Four particles on a line with contact forces, of masses 3, 3, 9 and 1

In the 1D continuum (ħ = 1), four particles with masses 3, 3, 9 and 1 have
H = p₁²/6 + p₂²/6 + p₃²/18 + p₄²/2 − 3δ(x₁₂) − 3δ(x₁₃) − δ(x₁₄) − 3δ(x₂₃) − δ(x₂₄) + δ(x₃₄).
E is the bottom of the spectrum at zero total momentum, with no exchange symmetry imposed. Here xᵢⱼ = xᵢ − xⱼ.

Final and intermediate bounds are rounded outwards (lower ones down, upper ones up). Percentage gaps come from the printed bounds.

1. Pairs. If the momentum k is conjugate to a separation x, the lowest level of ak² − gδ(x) is −g²/(4a). A sum of such terms is at least the sum of their minima, and repulsions can be dropped. If each particle splits its kinetic energy equally among its attractive pairs, they get a = 1/9, 1/12, 11/36, 1/12, 11/36, and E ≥ −(9/(1/9) + 2·9/(1/12) + 2/(11/36))/4 = −3339/44 ≥ −75.89.

2. Local energy. The kinks of ψ = exp(−0.15(30|x₁₂| + 45|x₁₃| + 5|x₁₄| + 45|x₂₃| + 5|x₂₄| − 6|x₃₄|)) cancel every δ. With the particles in a given order, ψ decays along each gap at a rate that sums the coefficients across it. Let Q = Σ (change of rate at a particle)²/(its mass). With rates in units of 0.15, Hψ/ψ = −(9/800)Q. Up to symmetry the orders are
1234: rates 80, 100, 4; Q = 80²/3 + 20²/3 + 96²/9 + 4² = 9920/3
1243: rates 80, 100, 84; Q = 80²/3 + 20²/3 + 16² + 84²/9 = 9920/3
1324: rates 80, 74, 4; Q = 80²/3 + 6²/9 + 70²/3 + 4² = 11360/3
1342: rates 80, 74, 80; Q = 80²/3 + 6²/9 + 6² + 80²/3 = 12920/3
1423: rates 80, 74, 84; Q = 80²/3 + 6² + 10²/3 + 84²/9 = 8960/3
3124: rates 84, 74, 4; Q = 84²/9 + 10²/3 + 70²/3 + 4² = 7400/3
By Barta's inequality the worst order, 1342, gives E ≥ −(9/800)·(12920/3) = −48.45.

3. The same ψ as a trial state. An order's weight is its relative multiplicity (1 unless marked) over the product of its rates:
Σ weights = 1/32000 + 1/672000 + 1/23680 + 1/473600 + 1/497280 + 1/24864 ≤ 0.00011931,
Σ weights·Q = (9920/3)/32000 + (9920/3)/672000 + (11360/3)/23680 + (12920/3)/473600 + (8960/3)/497280 + (7400/3)/24864 ≥ 0.38246,
so E ≤ −(9/800)·0.38246/0.00011931 ≤ −36.06.

Result: −48.45 ≤ E ≤ −36.06. Relative to the trial state's total binding, 36.06, the gaps are 110% (equal shares) and 34.4% (local energy). Orders equivalent to 1342 hold 1.8% of ψ², and those equivalent to 1324, with the largest weight, hold 35.4%.

The same argument bounds each pair of fragments. Their largest Q (0 for one without attraction) add up to one of these values, each shown for one split:
234 and 1: 50²/3 + 51²/9 + 1² = 3370/3
124 and 3: 35²/3 + 35²/3 = 2450/3
123 and 4: 75²/3 + 75²/3 = 3750
34 and 12: 30²/3 + 30²/3 = 600
24 and 13: 5²/3 + 5² + 45²/3 + 45²/9 = 2800/3
So the break-up threshold is at least −(9/800)·3750 ≥ −42.19, which is too low for −36.06 to prove binding.

Second case. Four particles with masses 3, 3, 1 and 9 have
H = p₁²/6 + p₂²/6 + p₃²/2 + p₄²/18 − 6δ(x₁₃) + δ(x₁₄) − 6δ(x₂₃) + δ(x₂₄) − 6δ(x₃₄).

1. Pairs. If each particle splits its kinetic energy equally among its attractive pairs, they get a = 1/3, 1/3, 2/9, and E ≥ −(2·36/(1/3) + 36/(2/9))/4 = −94.5.

2. Local energy. The kinks of ψ = exp(−0.45(10|x₁₃| − 5|x₁₄| + 10|x₂₃| − 5|x₂₄| + 12|x₃₄|)) cancel every δ. With rates in units of 0.45, Hψ/ψ = −0.10125Q. Up to symmetry the orders are
1234: rates 5, 10, 2; Q = 5²/3 + 5²/3 + 8² + 2²/9 = 730/9
1243: rates 5, 10, 32; Q = 5²/3 + 5²/3 + 22²/9 + 32² = 9850/9
1324: rates 5, 17, 2; Q = 5²/3 + 12² + 15²/3 + 2²/9 = 2050/9
1342: rates 5, 17, 5; Q = 5²/3 + 12² + 12²/9 + 5²/3 = 530/3
1423: rates 5, 17, 32; Q = 5²/3 + 12²/9 + 15²/3 + 32² = 3370/3
3124: rates 32, 17, 2; Q = 32² + 15²/3 + 15²/3 + 2²/9 = 10570/9
By Barta's inequality the worst order, 3124, gives E ≥ −0.10125·(10570/9) ≥ −118.92.

3. The same ψ as a trial state.
Σ weights = 1/100 + 1/1600 + 1/170 + 1/425 + 1/2720 + 1/1088 = 137/6800 ≤ 0.020148,
Σ weights·Q = (730/9)/100 + (9850/9)/1600 + (2050/9)/170 + (530/3)/425 + (3370/3)/2720 + (10570/9)/1088 = 2419/510 ≥ 4.7431,
so E ≤ −0.10125·4.7431/0.020148 ≤ −23.83.

Result: −94.5 ≤ E ≤ −23.83. Relative to the trial state's total binding, 23.83, the gaps are 297% (equal shares) and 399% (local energy). Orders equivalent to 3124 hold 4.6% of ψ², and those equivalent to 1234, with the largest weight, hold 49.6%.

The same argument bounds each pair of fragments. Their largest Q (0 for one without attraction) add up to one of these values, each shown for one split:
234 and 1: 22² + 15²/3 + 7²/9 = 5080/9
124 and 3: 0
123 and 4: 10²/3 + 10²/3 + 20² = 1400/3
34 and 12: 12² + 12²/9 = 160
24 and 13: 10²/3 + 10² = 400/3
So the break-up threshold is at least −0.10125·(5080/9) = −57.15, which is too low for −23.83 to prove binding.

Third case. Four particles with masses 3, 3, 1 and 9 have
H = p₁²/6 + p₂²/6 + p₃²/2 + p₄²/18 − 2δ(x₁₂) + δ(x₁₃) − 3δ(x₁₄) + δ(x₂₃) − 3δ(x₂₄) − 4δ(x₃₄).

1. Pairs. If each particle splits its kinetic energy equally among its attractive pairs, they get a = 1/6, 11/108, 11/108, 14/27, and E ≥ −(4/(1/6) + 2·9/(11/108) + 16/(14/27))/4 = −4458/77 ≥ −57.90.

2. Local energy. The kinks of ψ = exp(−0.15(20|x₁₂| − 5|x₁₃| + 45|x₁₄| − 5|x₂₃| + 45|x₂₄| + 24|x₃₄|)) cancel every δ. With rates in units of 0.15, Hψ/ψ = −(9/800)Q. Up to symmetry the orders are
1234: rates 60, 80, 114; Q = 60²/3 + 20²/3 + 34² + 114²/9 = 11800/3
1243: rates 60, 80, 14; Q = 60²/3 + 20²/3 + 66²/9 + 14² = 6040/3
1324: rates 60, 84, 114; Q = 60²/3 + 24² + 30²/3 + 114²/9 = 3520
1342: rates 60, 84, 60; Q = 60²/3 + 24² + 24²/9 + 60²/3 = 3040
1423: rates 60, 84, 14; Q = 60²/3 + 24²/9 + 70²/3 + 14² = 9280/3
3124: rates 14, 84, 114; Q = 14² + 70²/3 + 30²/3 + 114²/9 = 10720/3
By Barta's inequality the worst order, 1234, gives E ≥ −(9/800)·(11800/3) = −44.25.

3. The same ψ as a trial state.
Σ weights = 1/547200 + 1/67200 + 1/574560 + 1/302400 + 1/70560 + 1/134064 ≤ 0.000043388,
Σ weights·Q = (11800/3)/547200 + (6040/3)/67200 + 3520/574560 + 3040/302400 + (9280/3)/70560 + (10720/3)/134064 ≥ 0.12382,
so E ≤ −(9/800)·0.12382/0.000043388 ≤ −32.10.

Result: −44.25 ≤ E ≤ −32.10. Relative to the trial state's total binding, 32.10, the gaps are 80.4% (equal shares) and 37.9% (local energy). Orders equivalent to 1234 hold 4.2% of ψ², and those equivalent to 1243, with the largest weight, hold 34.3%.

The same argument bounds each pair of fragments. Their largest Q (0 for one without attraction) add up to one of these values, each shown for one split:
234 and 1: 40²/3 + 29² + 69²/9 = 5710/3
124 and 3: 65²/3 + 65²/3 = 8450/3
123 and 4: 15²/3 + 25²/3 + 10² = 1150/3
34 and 12: 24² + 24²/9 + 20²/3 + 20²/3 = 2720/3
24 and 13: 45²/3 + 45²/9 = 900
So the break-up threshold is at least −(9/800)·(8450/3) ≥ −31.69, and the cluster is bound by at least 0.41.